Bounds on ground-state correlations in the infinite-U Hubbard model on a branched chain with five sites per cell at n = 9/10

Spin-½ electrons move on an infinite one-dimensional lattice with sites A, B, C, D and E in each cell, and the operators c are projected so that no site is doubly occupied. Each cell's bonds, with the far end's cell offset in brackets, are of three types:
  α: A–D, D–A(1)
  β: A–E
  γ: B–E, C–E
Coordination numbers are 3 for A and E, 1 for B and C, and 2 for D.

  H = −Σ_bonds t T_ij,

with T_ij = Σ_σ (c†_iσ c_jσ + h.c.) and n_i = n_i↑ + n_i↓. Here t = 1. There are n = 9/10 electrons per site, or 9/2 per cell, and e is the ground-state energy per site. What can be proved about ⟨S(B0)·S(E0)⟩ and ⟨T(B0,E0)⟩, with S_i the spin at i, and about other local means, in any ground state averaged over the translations and point symmetries of H? Sites are named by position, so B1 is site B of cell 1.

Bounds and proved ranges are rounded outwards (lower ends down, upper ends up), and a tiny safety margin can shift even round values. Percentages and ratios come from the printed numbers.

Averaging also over spin rotations changes none of the means bounded here. The state's expectation values (moments) have the given density, and obey four more kinds of constraint. Minimizing and maximizing a mean over all symmetric moments that do so is a semidefinite program, whose dual certifies the range.

Positivity: ⟨O†O⟩ ≥ 0 for every O on one bond, and for all linear combinations of the following. Operators are taken from windows: those of radius 0 to 5, counted in bonds, around the sites A0 D0 hold 2, 5, 10, 15, 20 and 25 sites. The largest supplies c_i. That of radius 2 supplies S_i; n_i; c†_i c_j; c_i c_j; ñ_i c_j; S_i c_j; S_i S_j. Here a pair i, j is a bond; ñ_i = n_i − 2/3. Adjoints and all spin components are included. These involve 758 moments and give e ≥ −0.23250.

Energy: a ground state lies below every trial state. Uncorrelated sites, filled at random, have energy 0. A Fermi sea with one fixed spin direction on each site (a net spin of 0.45 per site) gives e ≤ −0.22260. Matrix-product states of bond dimension 16, 40 and 100 give e ≤ −0.22305, −0.22346 and −0.22348. So the moments' energy is held below −0.22348.

Stationarity: ⟨[H, O]⟩ = 0 for every number-conserving O. A search among O of low degree gave 24 independent equations with no new moments, raising the bound to −0.23218. Examples follow. We write S_ij = ½ c†_i σ c_j + h.c. (σ being the Pauli matrices).
O = Σ_σ c†_iσ c_jσ − h.c., with i = E0, j = A0, gives after merging equivalent terms
  −2⟨n(A0)⟩ + 2⟨n(E0)⟩ − 2⟨T(A0,B0)⟩ + 2⟨T(D0,E0)⟩ + ⟨n(E0) T(A0,B0)⟩ − 4⟨S(E0)·S(A0,B0)⟩ − ⟨n(A0) T(D0,E0)⟩ + 4⟨S(A0)·S(D0,E0)⟩ = 0.
From the best trial state's unrounded means these terms are about −1.602, 1.763, 0.135, 0.204, −0.068, 0.207, −0.097 and −0.542, which cancel to three decimals. Without stationarity, the moments found at the lowest and highest ⟨S(B0)·S(E0)⟩ make it 0.21 and 0.22.
O = Σ_σ c†_iσ c_jσ − h.c., with i = E0, j = B0, gives after merging equivalent terms
  −2⟨n(B0)⟩ + 2⟨n(E0)⟩ − ⟨T(A0,B0)⟩ − ⟨T(B0,C0)⟩ + 0.5⟨n(E0) T(A0,B0)⟩ − 2⟨S(E0)·S(A0,B0)⟩ + 0.5⟨n(E0) T(B0,C0)⟩ − 2⟨S(E0)·S(B0,C0)⟩ = 0.
From the best trial state's unrounded means these terms are about −1.95, 1.76, 0.07, −0.00003, −0.03, 0.10, 0.00001 and 0.05, which cancel to two decimals. Without stationarity, the moments found at the lowest and highest ⟨S(B0)·S(E0)⟩ make it 0.02 and 0.02.
O = Σ_σ c†_iσ c_jσ − h.c., with i = D1, j = A1, gives after merging equivalent terms
  −2⟨n(A1)⟩ + 2⟨n(D1)⟩ + ⟨T(D1,E1)⟩ − ⟨T(A1,A2)⟩ + ⟨T(D0,D1)⟩ − 0.5⟨n(A1) T(D1,E1)⟩ + 2⟨S(A1)·S(D1,E1)⟩ + 0.5⟨n(D1) T(A1,A2)⟩ − 2⟨S(D1)·S(A1,A2)⟩ − 0.5⟨n(A1) T(D0,D1)⟩ + 2⟨S(A1)·S(D0,D1)⟩ = 0.
From the best trial state's unrounded means these terms are about −1.60154, 1.73524, 0.10207, 0.14845, −0.10450, −0.04856, −0.27124, −0.07896, 0.20912, 0.05648 and −0.14652, with sum 0.00004.

Stability: the state is a ground state of H − μN for some chemical potential μ, so ⟨O†[H − μN, O]⟩ ≥ 0. This is imposed for linear combinations of one-site operators from the window of radius 2. Since μ is unknown, they have to conserve N. For Hermitian O it is the sum rule ⟨[O, [H, O]]⟩ ≥ 0:
  O = n(B0) gives ⟨T(B0,E0)⟩ ≥ 0.

The table has the proved ranges as constraints are added, and then as some are weakened again.
constraints | ⟨S(B0)·S(E0)⟩ | ⟨T(B0,E0)⟩ | seconds
single bonds and energy | −0.734 to 0.245 | −0.001 to 0.195 | <0.1
positivity and energy | −0.478 to 0.239 | 0.020 to 0.193 | 2
+ stationarity | −0.455 to 0.227 | 0.055 to 0.134 | 3
+ stability | −0.455 to 0.227 | 0.055 to 0.134 | 3
no energy ceiling | −0.500 to 0.250 | −0.001 to 0.315 | 2
no energy ceiling and no stability | −0.500 to 0.250 | −0.316 to 0.316 | 3
For ⟨S(B0)·S(E0)⟩, stationarity narrows the range by 4.9%. The ceiling adds little. For ⟨T(B0,E0)⟩, stationarity narrows the range by 54%. With no ceiling it is 4.0 times as wide, and there stability cuts 50% of the range.

With all constraints, the proved ranges are these, beside uncertified values.
mean | bonds apart | proved range | best trial state | mean field
⟨n(A0)⟩ | 0 | 0.775 to 0.820 | 0.801 | 0.799
⟨n(D0)⟩ | 0 | 0.822 to 0.891 | 0.868 | 0.868
⟨n(E0)⟩ | 0 | 0.860 to 0.925 | 0.882 | 0.882
⟨n(B0)⟩ | 0 | 0.967 to 0.985 | 0.975 | 0.976
⟨T(B0,E0)⟩ | 1 | 0.055 to 0.134 | 0.109 | 0.107
⟨T(A0,E0)⟩ | 1 | 0.231 to 0.326 | 0.302 | 0.305
⟨T(A0,D0)⟩ | 1 | 0.267 to 0.375 | 0.299 | 0.297
⟨S(B0)·S(E0)⟩ | 1 | −0.455 to 0.227 | −0.009 | 0.214
⟨S(A0)·S(D0)⟩ | 1 | −0.347 to 0.174 | −0.039 | 0.168
⟨S(A0)·S(E0)⟩ | 1 | −0.517 to 0.180 | −0.357 | 0.170
⟨S(D0)·S(E0)⟩ | 2 | −0.576 to 0.250 | −0.159 | 0.188
⟨n(B0) n(E0)⟩ | 1 | 0.828 to 0.908 | 0.857 | 0.858
⟨n(A0) n(E0)⟩ | 1 | 0.666 to 0.720 | 0.684 | 0.681
⟨n(A0) n(D0)⟩ | 1 | 0.613 to 0.707 | 0.673 | 0.671
⟨n(A0) n(B0)⟩ | 2 | 0.753 to 0.796 | 0.776 | 0.775
⟨n(D0) n(E0)⟩ | 2 | 0.728 to 0.779 | 0.754 | 0.753

The sign of the spin correlation is left open for ⟨S(B0)·S(E0)⟩, ⟨S(A0)·S(D0)⟩, ⟨S(A0)·S(E0)⟩ and ⟨S(D0)·S(E0)⟩. The ranges prove, for instance, ⟨n(D0)⟩ > ⟨n(A0)⟩, ⟨n(E0)⟩ > ⟨n(A0)⟩, ⟨n(B0)⟩ > ⟨n(A0)⟩ and ⟨n(B0)⟩ > ⟨n(D0)⟩. They exclude none of the mean-field values. The energy itself is known to 3.9% of the 0.22348 gained over the uncorrelated sites: −0.23218 ≤ e ≤ −0.22348.